Testing a 2-RDM bound against second-order perturbation theory: one C=C bond and one C–H σ bond of 2-azabutadiene with its C1–H6 bond stretched to 2.15 Å

2-azabutadiene (C₃H₅N, SMILES C=CN=C, with its heavy atoms numbered from the left), with its C1–H6 bond stretched from 1.08 to 2.15 Å. Bond lengths in Å: C1–C2 1.33. We keep 6 electrons in 6 localized RHF/cc-pVDZ orbitals, and freeze the other 24. Filled in the mean field: 1 = σ(C1–C2), 2 = σ(C1–H6), 3 = π(C1–C2). Empty: 4 = π*(C1–C2), 5 = σ*(C1–H6), 6 = σ*(C1–C2).

H = Σ h_pq E_pq + ½ Σ (pq|rs)(E_pq E_rs − δ_qr E_ps), where E_pq = a_p†a_q + b_p†b_q, and a and b annihilate up and down electrons. Our bounds are for this finite model, defined by these rounded integrals, with h_pq = h_qp, (pq|rs) = (qp|rs) = (rs|pq) and all others zero. Repulsion integrals under 8 were replaced by their mean field. All energies are in millihartree.
h11 = −3291, h22 = −2019, h33 = −2410, h44 = −2098, h55 = −2029, h66 = −1938, h12 = −40, h15 = 11, h16 = −111, h23 = −1, h25 = −432, h26 = −79, h34 = −123, h45 = −1, h46 = −3, h56 = −51
(11|11) = 766, (11|22) = 320, (11|33) = 524, (11|44) = 514, (11|55) = 389, (11|66) = 684, (22|22) = 441, (22|33) = 290, (22|44) = 288, (22|55) = 451, (22|66) = 317, (33|33) = 457, (33|44) = 459, (33|55) = 338, (33|66) = 502, (44|44) = 494, (44|55) = 339, (44|66) = 521, (55|55) = 503, (55|66) = 388, (66|66) = 666
(12|12) = 16, (13|13) = 71, (14|14) = 25, (15|15) = 24, (16|16) = 141, (23|23) = 9, (24|24) = 10, (25|25) = 162, (26|26) = 13, (34|34) = 130, (35|35) = 11, (36|36) = 29, (45|45) = 13, (46|46) = 41, (56|56) = 24
(11|12) = −16, (11|15) = −25, (11|25) = 133, (11|26) = 31, (22|12) = 19, (22|15) = 22, (22|16) = 48, (22|25) = −14, (22|34) = 62, (33|15) = −10, (33|16) = 8, (33|25) = 104, (33|26) = 17, (33|34) = 8, (44|15) = −9, (44|16) = −14, (44|25) = 105, (44|26) = 18, (44|34) = −18, (55|12) = 17, (55|15) = 19, (55|16) = 73, (55|25) = 22, (55|34) = 81, (66|12) = −14, (66|15) = −20, (66|25) = 132, (66|26) = 26
(12|15) = 18, (12|16) = 17, (12|25) = 9, (12|34) = 15, (12|56) = 13, (13|24) = 12, (13|45) = 9, (13|46) = 48, (14|36) = 26, (15|16) = 10, (15|26) = 9, (15|34) = 10, (15|56) = 18, (16|25) = 38, (16|26) = −12, (16|34) = 103, (16|56) = −12, (23|24) = 9, (23|35) = 9, (23|45) = 10, (24|35) = 9, (24|45) = 11, (24|46) = 8, (25|26) = 9, (25|34) = 40, (25|56) = −9, (26|34) = −13, (26|56) = 15, (34|56) = −12, (35|45) = 11

To see why a bound on the energy E of the lowest singlet is loose, we weaken the correlation. Let F = Σ ε_p n_p, where ε is the diagonal of the Fock matrix, and replace H by F + λ(H − F). Does the bound get the energy right to second order in λ, and which conditions make it do so? The variational 2-RDM (two-electron reduced density matrix) lower bound, or bootstrap, is a semidefinite program. Its unknowns are the one- and two-body moments (expectation values), and it minimizes ⟨H⟩ under conditions that the true state meets. The moments that it finds, the minimizer, need not be those of any state. They can be taken real, and averaged over spin rotations. We start with the sum rules ⟨N⟩ = 6, ⟨E_pq N⟩ = 6⟨E_pq⟩ and ⟨S²⟩ = 0, and with ⟨O†O⟩ ≥ 0 for every O that removes two electrons (the P condition), adds two (Q) or moves one (G). At each step we try further conditions, shortlist them by their results, and from that list keep the cheapest that gains at least two thirds as much as the best, as λ → 0 when we aim at weak coupling and otherwise at λ = 1.

For orbital 1, say, α1 = a1†a1, β1 = b1†b1, α1′ = 1 − α1, n1 = E11, m1 = 2 − n1, S1 is its spin, and z1, s1 and d1 project on zero, single and double occupation. A configuration lists the number of electrons in each orbital. The upper bound comes from a trial state, here the lowest singlet eigenvector, at −9532.767. Its main configurations, with their weights rounded down, are 222000 87.4%, 202020 8.0%, 220200 2.2%, 121101 0.65%, 211110 0.51%, 200220 0.22%. Numbers are computed in floating point unless they are called proved. Proved bounds are rounded outwards. Unproved energies and gains can be off by 1 in their last digit, as we round them so that they add up. Working uses the printed numbers, an expectation value given without working uses the unrounded moments, and a 0 may be a small number rounded.

The ε_p = h_pp + Σ_i [2(pp|ii) − (pi|pi)], summed over filled i, are −924, −383, −405, 259, 130 and 885. The mean-field determinant has ⟨H⟩ = −9432.
Second-order perturbation theory lowers the energy by λ² times the sum over excitations of a squared matrix element divided by the rise in F. That is 162²/1026 ≈ 25.58 for 22→55, 4(26² − 26·103 + 103²)/2473 ≈ 13.92 for 13→46, 130²/1328 ≈ 12.73 for 33→44, 141²/3618 ≈ 5.50 for 11→66, 4(9² − 9·40 + 40²)/1177 ≈ 4.49 for 23→45, 4(9² − 9·38 + 38²)/2322 ≈ 2.04 for 12→56, 4·13²/1932 ≈ 0.35 for 23→46, 29²/2580 ≈ 0.33 for 33→66 and 1.29 for the rest, which add up to 66.23.

At λ = 1, ½ and ¼, the lowest singlet's energy less the determinant's, divided by λ², is −100.767, −78.751 and −71.711. The gaps that P, Q and G leave, divided by λ², are 5.536, 3.042 and 2.462. Their limit as λ → 0 comes from another semidefinite program, for the first- and second-order changes in the moments, and is 2.108. It isn't zero, so P, Q and G get even the second-order energy wrong.

Step 1. We aim at weak coupling, and look at λ = ¼, with the lowest eigenvector there as the trial state. We show a few of the moments, rounded, in units of 10⁻⁵. We mostly pick ones that differ a lot from the trial state's, or that a test below depends on.
moment | meaning | trial state | minimizer
d5 | σ*(C1–H6) doubly occupied | 203 | 210
z2 | σ(C1–H6) empty | 203 | 211
m2n4 | holes in σ(C1–H6) times electrons in π*(C1–C2) | 27 | 145
n4n5 | electrons in π*(C1–C2) times electrons in σ*(C1–H6) | 25 | 143
S2·S3 | spin correlation of σ(C1–H6) and π(C1–C2) | −6 | −19
S3·S5 | spin correlation of π(C1–C2) and σ*(C1–H6) | 5 | 17
E41E63 | electrons from σ(C1–C2) to π*(C1–C2) and from π(C1–C2) to σ*(C1–C2) | 941 | 675
Against the trial state, the minimizer changes the terms of H that move no electrons by +0.162. Among the others, it saves most on moving two electrons from σ(C1–C2) and π(C1–C2) to π*(C1–C2) and σ*(C1–C2) (−0.073), then two electrons from σ(C1–H6) and π(C1–C2) to π*(C1–C2) and σ*(C1–H6) (−0.058), then a pair from σ(C1–C2) to σ*(C1–H6) (−0.041).
With K = n4 + n5 + n6 electrons excited, ⟨K(K − 1)⟩/⟨K⟩ would be 1 for double excitations alone. It is 1.00 in the trial state and 1.45 in the minimizer, whose excitations come in larger bunches.

To leading order, a double excitation's probability is the square of its amplitude, the moment that moves two electrons from given filled to given empty spin orbitals. So the sum of those squares, divided by half the number of excited electrons, should be at most 1 to that order. It is 0.998 in the trial state and 1.045 in the minimizer, which gets more amplitude than it pays for in excited electrons.

To find the numbered tests, we scan thousands of simple inequalities at the minimizer, and pick a few that it breaks, favouring short ones with a large estimated gain.

(1) The spin of π(C1–C2) can couple to σ*(C1–H6) only while that holds one electron, and S3·S5 is −¾ in a singlet and ¼ in a triplet. So S3·S5 ≤ ¼ s5.
⟨¼ s5 − S3·S5⟩ = ¼(23) − 17 = −11.25, which is impossible. The trial state gives 2.9. Mixing in 11.25/14.15 ≈ 80% of the trial state would repair it, so alone it can close at most that much of the gap.

(2) The spin of σ(C1–H6) can't pair fully with π(C1–C2) and σ*(C1–H6) at once. They have spin j ≤ 1, and its product with a spin ½ is at least −(j + 1)/2. So S2·(S3 + S5) ≥ −s2.
⟨s2 + S2·S3 + S2·S5⟩ = 23 + (−19) + (−17) = −13, which is impossible. The trial state gives 4.3.

Erdahl's T1 condition is ⟨O†O + OO†⟩ ≥ 0 for any sum O of products of three annihilators. The three-body terms cancel. T2 is like T1, but for products of a creator followed by two annihilators. T2′ extends T2 by letting each of its two squares add its own single annihilators, on any of the same orbitals, to O. Braces limit O to some orbitals. Three sets in braces give the orbitals for each of O's three factors. Doublet or quartet limits O to that spin. We can ask that a few orbitals have a positive reduced density matrix, with only the electron numbers and spins that the other orbitals can complete. Its higher moments are new unknowns, shared with any other condition on those orbitals.
A condition's cost is its number of Lagrange multipliers: one for an equation or inequality, and r(r + 1)/2 for each spin block with r rows, which makes 2034 for P, Q and G.
Several candidates are chosen in advance, with each factor on all the filled or all the empty orbitals. They include two blocks of T2′ that we already expect, together, to get the second order right. To search for good orbitals for another condition, we estimate the gains of many choices at the λ that we look at, solve with up to three of the most promising, and list the best at that λ. Other candidates may just take the orbitals of a numbered test. In all we solve with 19 conditions, and list 13.
condition | cost | gap/λ² at 1 | at ½ | at ¼ | as λ → 0
(1) alone | 1 | 5.536 | 3.031 | 2.445 | 2.089
density matrix of {2,3,5} | 105 | 5.351 | 2.672 | 2.078 | 1.772
density matrix of {1,2,5} | 105 | 5.227 | 2.568 | 1.965 | 1.669
T2 on {4,5,6}†{2,3}{4,5} | 378 | 4.864 | 2.302 | 1.748 | 1.486
T1 on {1,2,3}{1,2,3}{4,5,6} | 423 | 3.364 | 1.150 | 0.676 | 0.484
T2 on {1,2,3}†{4,5,6}{4,5,6} | 423 | 5.536 | 3.042 | 2.462 | 2.108
T2′ on {1,2,5} | 606 | 5.337 | 2.658 | 2.080 | 1.777
T2′ on {4,5,6}†{2,3}{4,5} | 673 | 4.678 | 2.252 | 1.724 | 1.470
T2′ on {1,2,3}†{4,5,6}{4,5,6} | 825 | 3.931 | 1.482 | 0.878 | 0.560
T2′ on {4,5,6}†{1,2,3}{1,2,3} | 825 | 3.596 | 1.410 | 0.835 | 0.503
T2′ on {1,2,3}†{4,5,6}{4,5,6} plus T2′ on {4,5,6}†{1,2,3}{1,2,3} | 1650 | 3.086 | 0.975 | 0.392 | 0.000
T2 on {4,5,6}†{1,2,3}{4,5,6} | 1863 | 3.597 | 1.495 | 1.014 | 0.802
doublet T1 | 2485 | 1.329 | 0.351 | 0.174 | 0.126
The cheapest that gets the second order right, to these digits, is T2′ on {1,2,3}†{4,5,6}{4,5,6} plus T2′ on {4,5,6}†{1,2,3}{1,2,3}. We keep T1 on {1,2,3}{1,2,3}{4,5,6}.

Step 2. We aim at weak coupling, and look at λ = ¼, with the lowest eigenvector there as the trial state. The unit is now 10⁻⁶.
moment | meaning | trial state | minimizer
m1m2 | holes in σ(C1–C2) times holes in σ(C1–H6) | 57 | 274
m1n5 | holes in σ(C1–C2) times electrons in σ*(C1–H6) | 100 | 310
S1·S4 | spin correlation of σ(C1–C2) and π*(C1–C2) | 72 | 95
E21n5 | an electron from σ(C1–C2) to σ(C1–H6), times electrons in σ*(C1–H6) | −50 | −10
E41E63 | electrons from σ(C1–C2) to π*(C1–C2) and from π(C1–C2) to σ*(C1–C2) | 9413 | 7960

The ratio of squared amplitudes to excited pairs is now 1.000.

(3) This tests the amplitude for moving an electron from σ(C1–C2) to σ(C1–H6) with the T1 operators u = a1b5a6, v = a2b5a6 and w = a1a5b5, writing (u,v) for ⟨u†v + vu†⟩.
(u,u) = ⟨α1β5α6 + α1′β5′α6′⟩ = ⟨½ m1 − ¼ m1n5 − ¼ m1n6 + ¼ n5n6 − ⅓ S1·S5 + ⅓ S1·S6 − ⅓ S5·S6⟩ = ½(690) − ¼(310) − ¼(873) + ¼(214) − ⅓(25) + ⅓(−284) − ⅓(2) ≈ −0.9, which is already impossible
(v,v) = ⟨α2β5α6 + α2′β5′α6′⟩ = ⟨½ m2 − ¼ m2n5 − ¼ m2n6 + ¼ n5n6 − ⅓ S2·S5 + ⅓ S2·S6 − ⅓ S5·S6⟩ = ½(4422) − ¼(8489) − ¼(237) + ¼(214) − ⅓(−192) + ⅓(16) − ⅓(2) ≈ 152
(w,w) = ⟨α1α5β5 + α1′α5′β5′⟩ = ⟨½ m1 + d5 − ½ m1n5⟩ = ½(690) + 2066 − ½(310) = 2256
(u,v) = ⟨−a2†a1 + a2†a1β5 + a2†a1α6⟩ = ⟨−½ E21 + ⅓ E21n5 + ⅙ E21n6 + ⅙ E51E25 − ⅙ E61E26⟩ = −½(35) + ⅓(−10) + ⅙(100) + ⅙(75) − ⅙(−153) ≈ 34
(u,w) = ⟨a6†a5α1′ − a6†a5β5⟩ = ⟨−½ n5E65 + ⅙ E65m1 + ⅙ E61E15⟩ = −½(195) + ⅙(138) + ⅙(176) ≈ −45
(v,w) = ⟨−a2†a6†a5a1⟩ = ⟨−⅙ E21E65 + ⅙ E61E25⟩ = −⅙(−981) + ⅙(1302) = 380.5
For O = 13u − 5v + w, (O,O) = 169(−0.9) + 25(152) + 2256 − 130(34) + 26(−45) − 10(380.5) ≈ −3491, which is impossible. The trial state gives 3663.

(4) W = 3 S1·S6 − 5 S1·S4 vanishes unless σ(C1–C2) has an unpaired electron. If only orbital 6 has one too, W ≥ −9/4, and if only 4 has, W ≥ −5/4. If both have, W is −½ in the quartet and −3 or 4 in the doublets. So W ≥ −3 s1.
⟨3 s1 + 3 S1·S6 − 5 S1·S4⟩ = 3(413) + 3(−284) − 5(95) = −88, which is impossible. The trial state gives 95. So alone it can close at most 88/183 ≈ 48% of the gap.

We solve with 16 conditions, and list 9.
condition | cost | gap/λ² at 1 | at ½ | at ¼ | as λ → 0
(4) alone | 1 | 3.320 | 1.101 | 0.642 | 0.467
T2′ on {4,5,6}†{1,2,3}{1,2,3} | 825 | 2.765 | 0.832 | 0.449 | 0.320
density matrix of {1,2,5,6} | 860 | 1.843 | 0.422 | 0.149 | 0.086
doublet T1 on {1,6}{1,2,3,4}{1,2,3,5,6} | 1035 | 2.543 | 0.826 | 0.468 | 0.360
T1 on {1,5,6}{3,5,6}{2,4,5,6} | 1039 | 2.785 | 0.881 | 0.477 | 0.359
T2′ on {2,5,6}†{1,6}{1,2,5,6} | 1110 | 2.843 | 0.856 | 0.479 | 0.348
T2′ on {1,2,3}†{4,5,6}{4,5,6} plus T2′ on {4,5,6}†{1,2,3}{1,2,3} | 1650 | 2.438 | 0.589 | 0.188 | 0.000
T2 on {4,5,6}†{1,2,3}{4,5,6} | 1863 | 3.017 | 0.972 | 0.552 | 0.395
T2 on {1,2,3}†{1,2,3}{4,5,6} | 1863 | 3.056 | 0.938 | 0.505 | 0.346
The cheapest that gets the second order right, to these digits, is T2′ on {1,2,3}†{4,5,6}{4,5,6} plus T2′ on {4,5,6}†{1,2,3}{1,2,3}. We keep the density matrix of {1,2,5,6}.

Step 3. We aim at full strength, and look at λ = 1. The unit is now 10⁻⁴.
moment | meaning | trial state | minimizer
m3 | holes in π(C1–C2) | 646 | 696
n4 | electrons in π*(C1–C2) | 644 | 685
m2n5 | holes in σ(C1–H6) times electrons in σ*(C1–H6) | 3450 | 3521
S1·S4 | spin correlation of σ(C1–C2) and π*(C1–C2) | 18 | 24
E52E43 | electrons from σ(C1–H6) to σ*(C1–H6) and from π(C1–C2) to π*(C1–C2) | −766 | −936
Against the trial state, the minimizer changes the terms of H that move no electrons by +3.42. Among the others, it saves most on moving two electrons from σ(C1–H6) and π(C1–C2) to π*(C1–C2) and σ*(C1–H6) (−1.53), then a pair from σ(C1–C2) to σ*(C1–C2) (−0.98), then a pair from π(C1–C2) to π*(C1–C2) (−0.84).

(5) This tests the amplitude for moving two electrons from π(C1–C2) and π*(C1–C2) to σ*(C1–H6) with the T1 operators u = a2a5b5, v = a2a3b4 and w = a2a4b4.
(u,u) = ⟨α2α5β5 + α2′α5′β5′⟩ = ⟨½ m2 + d5 − ½ m2n5⟩ = ½(1809) + 862 − ½(3521) = 6
(v,v) = ⟨α2α3β4 + α2′α3′β4′⟩ = ⟨½ n4 + ¼ m2m3 − ¼ m2n4 − ¼ m3n4 + ⅓ S2·S3 − ⅓ S2·S4 − ⅓ S3·S4⟩ = ½(685) + ¼(161) − ¼(156) − ¼(1229) + ⅓(−47) − ⅓(2) − ⅓(−48) ≈ 36
(w,w) = ⟨α2α4β4 + α2′α4′β4′⟩ = ⟨½ m2 + d4 − ½ m2n4⟩ = ½(1809) + 270 − ½(156) = 1096.5
(u,v) = ⟨a5†b5†b4a3⟩ = ⟨½ E53E54⟩ = ½(−32) = −16
(u,w) = ⟨a5†b5†b4a4⟩ = ⟨½ E54²⟩ = ½(122) = 61
(v,w) = ⟨−a4†a3α2′ + a4†a3β4⟩ = ⟨½ E43n4 − ⅙ E43m2 − ⅙ E42E23⟩ = ½(77) − ⅙(−176) − ⅙(−40) = 74.5
For O = 12u + 6v − w, (O,O) = 144(6) + 36(36) + 1096.5 + 144(−16) − 24(61) − 12(74.5) = −1405.5, which is impossible. The trial state gives 1926. So alone it can close at most 1405.5/3331.5 ≈ 42% of the gap.

(6) The spin of π*(C1–C2) can couple to σ(C1–C2) only while that holds one electron. So S1·S4 ≤ ¼ s1.
⟨¼ s1 − S1·S4⟩ = −3, which is impossible. The trial state gives 2.8. So alone it can close at most 3/5.8 ≈ 52% of the gap.

We solve with 9 conditions, and list 7.
condition | cost | gap/λ² at 1 | at ½ | at ¼ | as λ → 0
(5) alone | 1 | 1.821 | 0.422 | 0.149 | 0.086
(6) alone | 1 | 1.826 | 0.422 | 0.149 | 0.086
density matrix of {2,3,4,5} | 860 | 1.465 | 0.317 | 0.104 | 0.052
density matrices of {1,3,4,5} and {2,3,4,5} | 1720 | 1.302 | 0.291 | 0.099 | 0.047
T2 on {1,2,3}†{1,2,3}{4,5,6} | 1863 | 1.777 | 0.374 | 0.139 | 0.078
T2 on {4,5,6}†{1,2,3}{4,5,6} | 1863 | 1.793 | 0.414 | 0.148 | 0.083
T2 on {2,3,4,5}†{2,3,5}{2,4,5} | 1896 | 1.708 | 0.402 | 0.146 | 0.086
We keep the density matrix of {2,3,4,5}.

Step 4. We aim at full strength, and look at λ = 1.
moment | meaning | trial state | minimizer
m3 | holes in π(C1–C2) | 646 | 688
n4 | electrons in π*(C1–C2) | 644 | 684
m3n4 | holes in π(C1–C2) times electrons in π*(C1–C2) | 1145 | 1227
E43² | a pair from π(C1–C2) to π*(C1–C2) | −3108 | −3202
E61² | a pair from σ(C1–C2) to σ*(C1–C2) | −1012 | −1082
Against the trial state, the minimizer changes the terms of H that move no electrons by +2.71. Among the others, it saves most on moving a pair from π(C1–C2) to π*(C1–C2) (−1.22), then a pair from σ(C1–C2) to σ*(C1–C2) (−0.99), then two electrons from σ(C1–H6) and π(C1–C2) to π*(C1–C2) and σ*(C1–H6) (−0.57).

We solve with 5 conditions, and list 4.
condition | cost | gap/λ² at 1 | at ½ | at ¼ | as λ → 0
T2′ on {1,2,3}†{4,5,6}{4,5,6} | 825 | 1.444 | 0.300 | 0.096 | 0.044
T2 on {1,2,3}†{1,2,3}{4,5,6} | 1863 | 1.427 | 0.311 | 0.104 | 0.052
T2 on {1,4,5,6}†{3,4}{1,3,5,6} | 2236 | 1.348 | 0.308 | 0.102 | 0.052
all of T1 | 2695 | 0.978 | 0.249 | 0.090 | 0.049
The tightest as λ → 0 is T2′ on {1,2,3}†{4,5,6}{4,5,6}, but at λ = 1 it is all of T1. We keep all of T1.

At λ = 1 the gap is now 0.978, and the error in the second-order energy has gone from 2.108 to 0.049. Leaving out each addition in turn would lose 0.000, 0.246, 0.080 and 0.487 at λ = 1. For comparison, P, Q and G would leave 1.302 with all of T1 at a cost of 2695, or 0.216 with all of T2′ at a cost of 30201.

For the conditions that we kept, the Lagrange multipliers write H as a constant plus terms with nonnegative expectation values (a sum-of-squares certificate, too long to print). Rounding them and the trial state, checking in exact arithmetic and rounding the result outwards proves −9533.747 ≤ E ≤ −9532.767.
Evaluating the certificate in the trial state shows where the remaining gap is, rounded so as to add up: 0.031 in P, 0.006 in Q, 0.615 in G, 0.047 in the density matrix of {1,2,5,6}, 0.050 in the density matrix of {2,3,4,5} and 0.229 in all of T1. The other condition has under 0.001.